Local-energy lower bounds in the triplet M = 0⁻ sector of charges −1, −1, +3 with masses 1, 1, 8 in a plane

Particles 1, 2 and 3 have charges −1, −1, +3 and masses 1, 1, 8, and move in a continuous plane, with 1/r potentials. The first two are identical, with spin ½. With ħ = 1,
H = p₁²/2 + p₂²/2 + p₃²/16 − 3/r₁ − 3/r₂ + 1/r₁₂,
where r₁ and r₂ are measured from particle 3 and p₃ = −p₁ − p₂.
The triplet M = 0⁻ sector has angular momentum 0, odd parity under reflection and antisymmetry in the positions of 1 and 2. It has no s orbitals, so its continuum starts at E∞ = −16/9, the 2p energy of the pair (1, 3), whose reduced mass is 8/9. Bound the bottom E₁ of its spectrum from below without knowing any higher level, with gaps relative to the binding energy B = E∞ − E₁.

Bounds and the final range are rounded outwards (lower ends down, upper ends up). Gaps come from the printed numbers.

Barta's inequality. Every function of the sector is A times a function of r₁, r₂, r₁₂, with A = x₁y₂ − y₁x₂. Take φ = N exp(−S) with N = A, which needn't be normalizable. Writing ψ = φf gives ⟨H⟩ = ∫ |φ|² Σᵢ|∇ᵢf|²/(2mᵢ) + ⟨Hφ/φ⟩, so E₁ is at least the infimum of the local energy Hφ/φ = V + Σᵢ(ΔᵢS − |∇ᵢS|² + 2∇ᵢS·∇ᵢN/N)/(2mᵢ), as the kinetic energy annihilates N. The poles of the potential V cancel if S's slope in each distance is exactly that pair's reduced mass times its attraction, divided by ½ (in a plane) plus the order of N's zero where that pair meets, here (8/9) × 3/1.5 and −0.5 × 1/1.5. That gives S₀ = (16/9)r₁ + (16/9)r₂ − (1/3)r₁₂ and, with θᵢ the angle at particle i,
Hφ/φ = −11/3 + (16/27) cos θ₁ + (16/27) cos θ₂ − (32/81) cos θ₃.
This is least on a straight line, since a stationary triangle would need all three cosines' coefficients to share a strict sign. With particle 1, 2 or 3 in the middle it is −329/81, −329/81 or −169/81, so E₁ ≥ −329/81. Dropping the repulsion and p₃² gives −4, which is better. From above, 145 Hylleraas terms give E₁ ≤ −2.84607, which sets the scale B ≈ 1.068.

Cubic corrections. Take S = S₀ + P/(ℓ² + r₁² + r₂²) with ℓ = 2, where the cubic P leaves those slopes unchanged wherever two particles meet. Hφ/φ is concave in P, so the best P solves a convex problem. Its terms were dropped one at a time, always the one least missed on a sample of triangles. The table admits them in the reverse order, and gives the best bound so far:
term added | E₁ ≥ | gap/B
r₁₂² | −329/81 | 1.1
(r₁³ + r₂³) | −3.523 | 0.63
(r₁ + r₂)(r₁r₂ − r₁₂²) | −3.3 | 0.43
[r₁r₂(r₁ + r₂ − r₁₂) + r₁₂(r₁² + r₂²)/2] | −3.295 | 0.42
r₁₂³ | −3.134 | 0.27
(r₁² + r₂²) | −3.097 | 0.23
With all the terms, ℓ = 0.3 gives −3.218, ℓ = 0.8 gives −3.153, ℓ = 4 gives −3.15 and ℓ = 10 gives −3.365.

Certificates. Clearing denominators turns Hφ/φ − E into a polynomial of degree 11, and its Bernstein coefficients are checked to be nonnegative on boxes of size and shape that cover all triangles, however large. With P's coefficients rounded, which can cost a little,
P = 0.68r₁₂² − 0.63(r₁³ + r₂³) proves E₁ ≥ −3.526;
P = 0.56r₁₂² − 0.32(r₁³ + r₂³) − 0.08(r₁ + r₂)(r₁r₂ − r₁₂²) proves E₁ ≥ −3.304;
P = 0.319(r₁² + r₂²) + 0.41r₁₂² − 0.515(r₁³ + r₂³) − 0.167r₁₂³ − 0.283(r₁ + r₂)(r₁r₂ − r₁₂²) + 0.333[r₁r₂(r₁ + r₂ − r₁₂) + r₁₂(r₁² + r₂²)/2] proves E₁ ≥ −3.099. On a few triangles, the local energy of S₀ compares as follows with that for the last P, whose three parts use the unrounded slopes:
r₁, r₂, r₁₂ | Hφ/φ for S₀ | S's three slopes | V | terms linear in S | quadratic term | Hφ/φ
0.7, 3.5, 2.8 | −4.06 | 1.81, 1.21, 0.0448 | −4.786 | 4.999 | −2.928 | −2.715
0.7, 3.5, 4.2 | −2.09 | 1.86, 1.24, 0.0189 | −4.9048 | 5.0710 | −2.5726 | −2.4064
1.4, 2.1, 2.8 | −2.64 | 1.67, 1.41, 0.0521 | −3.214 | 2.956 | −2.745 | −3.003
2.1, 2.8, 3.5 | −2.84 | 1.59, 1.36, 0.0680 | −2.21 | 1.96 | −2.62 | −2.87
2.8, 3.5, 0.7 | −4.06 | 1.63, 1.43, −0.213 | −0.500 | 0.786 | −3.033 | −2.747
4.2, 5.6, 7 | −2.84 | 1.59, 1.32, 0.0505 | −1.11 | 0.95 | −2.50 | −2.66

What holds the cubic bound down at ℓ = 2. The dual optimum (uncertified) is a distribution over the triangles where Hφ/φ is least, here with r₁ ≤ r₂. Each row merges nearby triangles and shows the heaviest:
weight | r₁, r₂, r₁₂
60% | 1.37, 1.37, 2.28
24% | 0.424, 0.875, 0.451 (flat)
14% | infinitely large, as ≈ 0 : 1.00 : 1.00 (flat)
2% | infinitely large, as 1.00 : 1.00 : ≈ 0 (flat)
< 1% | all others

Higher degrees. Take S = S₀ + P/(ℓ² + r₁² + r₂²)ⁿ, with P of degree 2n + 1 and ℓ from a coarse scan:
n | coefficients | ℓ | E₁ ≥ | gap/B | seconds
1 | 6 | 2 | −3.097 | 0.23 | 0.3
2 | 23 | 2 | −2.882 | 0.034 | 2
3 | 55 | 1 | −2.85317 | 0.0066 | 7
4 | 106 | 1 | −2.84743 | 0.0013 | 30
So −2.84743 ≤ E₁ ≤ −2.84607. The binding energy lies between 1.06829 and 1.06966.